Error bounds on the number of promoted electrons in phosphonium

Phosphonium, PH₄⁺, is a regular tetrahedron with twofold axes x, y and z. It has P–H = 1.41 Å. Ĥ is the Coulomb Hamiltonian of 8 electrons (10 more are frozen) in 8 orbitals: 3a₁² 2t₂⁶ of Hartree–Fock (RHF) in cc-pVDZ, and the 4 virtual combinations closest to the STO-3G space. Its rounded integrals define a finite-basis problem, not the continuum one. Energies are in mEh, with totals counted from E(RHF) = −342.785 Eh. The Fock levels are 3a₁ −1173 (63% on P), 2t₂ −831 (54% on H), 4a₁ 120 (63% on H) and 3t₂ 168 (54% on P). Percentages are uncertified weights of orbitals on sets of like atoms and, below, of vectors in excitations i → a of the RHF determinant (only the largest are listed).

ψ is the lowest of 468 ¹A states (in D₂), and A is the number of promoted electrons, the total occupation of the orbitals that RHF leaves empty. Operators are projected on these states. Atomic orbitals are the valence STO-3G functions, projected on the active orbitals and Löwdin-orthogonalized. Enclose ⟨A⟩ in ψ from the means E, a and standard deviations σ, Δ of Ĥ, A in trial states φ: Ritz vectors in the Hartree–Fock determinant's Krylov spaces. A sharp floor under the second level may be used. Bounds are rounded outwards. Widths are taken from the printed bounds; other table entries, intermediate steps and diagnostics use unrounded values.

As an exception, ratios quoted in the text come from the printed numbers. Bounds on sin θ are rounded up, and the worst-case cos θ down.

The one-electron matrix of A has the rounded eigenvalues 0 (×4), 1 (×4). Filling the unrounded ones from either end with 4 pairs gives A₋ = 0 ≤ A ≤ A₊ = 8. The determinant is an eigenstate of A, with Δ = 0, and its σ² = 289² is 42% 2t₂² → 3t₂², 25% 3a₁ 2t₂ → 4a₁ 3t₂ and 15% 2t₂² → 4a₁ 3t₂. The second ¹A level (89% 2t₂ → 3t₂), rounded down, is β = 595. A verified Cholesky factorization of Ĥ − β plus a rank-one term proves that only ψ lies below it (this step needs the whole matrix, and is not timed below).

Write ψ = φ cos θ + χ sin θ, with χ ⊥ φ. Any admixture of levels above β adds to the spread of φ's energy, so (Temple, Eckart) tan θ ≤ σ/(β − E), which for Krylov 2 is 94.14/(595 + 56.1): at worst, sin θ = 0.1431 and cos θ = 0.9897. If B ⪰ 0 has mean b in φ, Cauchy–Schwarz gives ⟨B⟩ ≥ ⟨ψ|B|φ⟩²/b ≥ (b cos θ − Δ sin θ)²/b for a positive bracket (Weinhold). Here a = 0.072 and Δ = 0.3736. For B = A the bracket is 0.072×0.9897 − 0.3736×0.1431 = 0.018, which adds next to nothing to A₋. For B = 8 − A the bracket is 7.928×0.9897 − 0.3736×0.1431 = 7.793, so ⟨A⟩ ≤ 8 − 7.793²/7.928 < 0.35.

The same steps for each trial state, with the milliseconds taken to find it, give:
φ | dimension | ms | E | σ | a | Δ | sin θ ≤ | lower | upper
RHF | 1 | <0.1 | 0.0 | 289 | 0.000 | 0 | 0.438 | A₋ | 1.54
Krylov 2 | 2 | 1 | −56.1 | 94.1 | 0.072 | 0.374 | 0.144 | A₋ | 0.35
Krylov 4 | 4 | 2 | −60.3 | 11.7 | 0.089 | 0.421 | 0.0179 | 0.074 | 0.107
Krylov 6 | 6 | 2 | −60.4 | 1.83 | 0.0895 | 0.421 | 0.00279 | 0.0871 | 0.0919
Krylov 8 | 8 | 3 | −60.4 | 0.411 | 0.0895 | 0.421 | 0.000627 | 0.0889 | 0.0901
Krylov 12 | 12 | 3 | −60.4 | 0.0159 | 0.089495 | 0.421 | 2.43×10⁻⁵ | 0.089474 | 0.089516

Every other configuration has A ≥ 1, so the RHF determinant has a weight of at least 0.910484 in ψ. The width at Krylov 12 is 0.047% of 0.0895, the distance from RHF's 0 to the uncertified true 0.0895.

Diagonalization (uncertified) gives E₀ = −60.40 and ⟨A⟩ = 0.0894950, and locates the slack. For some of the trial states, the table compares the bound on sin θ that an exact E₀ would allow with the true value, and then shows what the error χ is made of and how much it changes ⟨A⟩:
φ | E − E₀ | Eckart's √((E − E₀)/(β − E₀)) | true sin θ | χ | unsigned cosine of χ and (A − a)φ | linear term, sin 2θ ⟨χ, Aφ⟩ | ⟨A⟩ − a
Krylov 2 | 4.3 | 0.082 | 0.050 | 65% doubles | 0.29 | 0.011 | 0.017
Krylov 4 | 0.057 | 0.0093 | 0.0056 | 67% doubles | 0.031 | 0.00015 | 0.00023
Krylov 6 | 0.0016 | 0.0016 | 0.0011 | 64% doubles | 0.027 | 2.5×10⁻⁵ | 2.7×10⁻⁵
Krylov 8 | 6.5×10⁻⁵ | 0.00032 | 0.00019 | 46% singles | 0.00095 | −1.5×10⁻⁷ | −7.5×10⁻⁸

At Krylov 4, the bound on sin θ is 3.2 times the truth: it allows for an error only 655 above E₀, while the root-mean-square excitation is 2090.

With Krylov 12's sin θ ≤ 2.43×10⁻⁵, other observables are bounded too:
observable | range | RHF | a | Δ | lower | upper
spatial extent, Σr² over the 8 active electrons, about the centre of nuclear charge (in a₀²) | [29.4, 77.8] | 50.5839 | 50.67133 | 7.04 | 50.67098 | 50.67168
valence population of H, the number of electrons in its atomic orbital, averaged over the 4 such atoms | [0, 2] | 0.9893 | 0.990603 | 0.300 | 0.990588 | 0.990618

Varying P–H, with new orbitals, Krylov 12 gives:
P–H | β − E | σ | sin θ ≤ | range | a | Δ | lower | upper
1.20 Å | 809 | 0.0157 | 1.95×10⁻⁵ | [0, 8] | 0.052077 | 0.322 | 0.052064 | 0.052090
1.41 Å | 655 | 0.0159 | 2.43×10⁻⁵ | [0, 8] | 0.089495 | 0.421 | 0.089474 | 0.089516
1.60 Å | 522 | 0.0350 | 6.72×10⁻⁵ | [0, 8] | 0.14511 | 0.534 | 0.14504 | 0.14519
1.90 Å | 332 | 0.135 | 0.000407 | [0, 8] | 0.2917 | 0.747 | 0.2910 | 0.2923
2.30 Å | 155 | 0.926 | 0.00596 | [0, 8] | 0.641 | 1.07 | 0.628 | 0.655

So ⟨A⟩ rises at each step from 1.20 Å to 2.30 Å.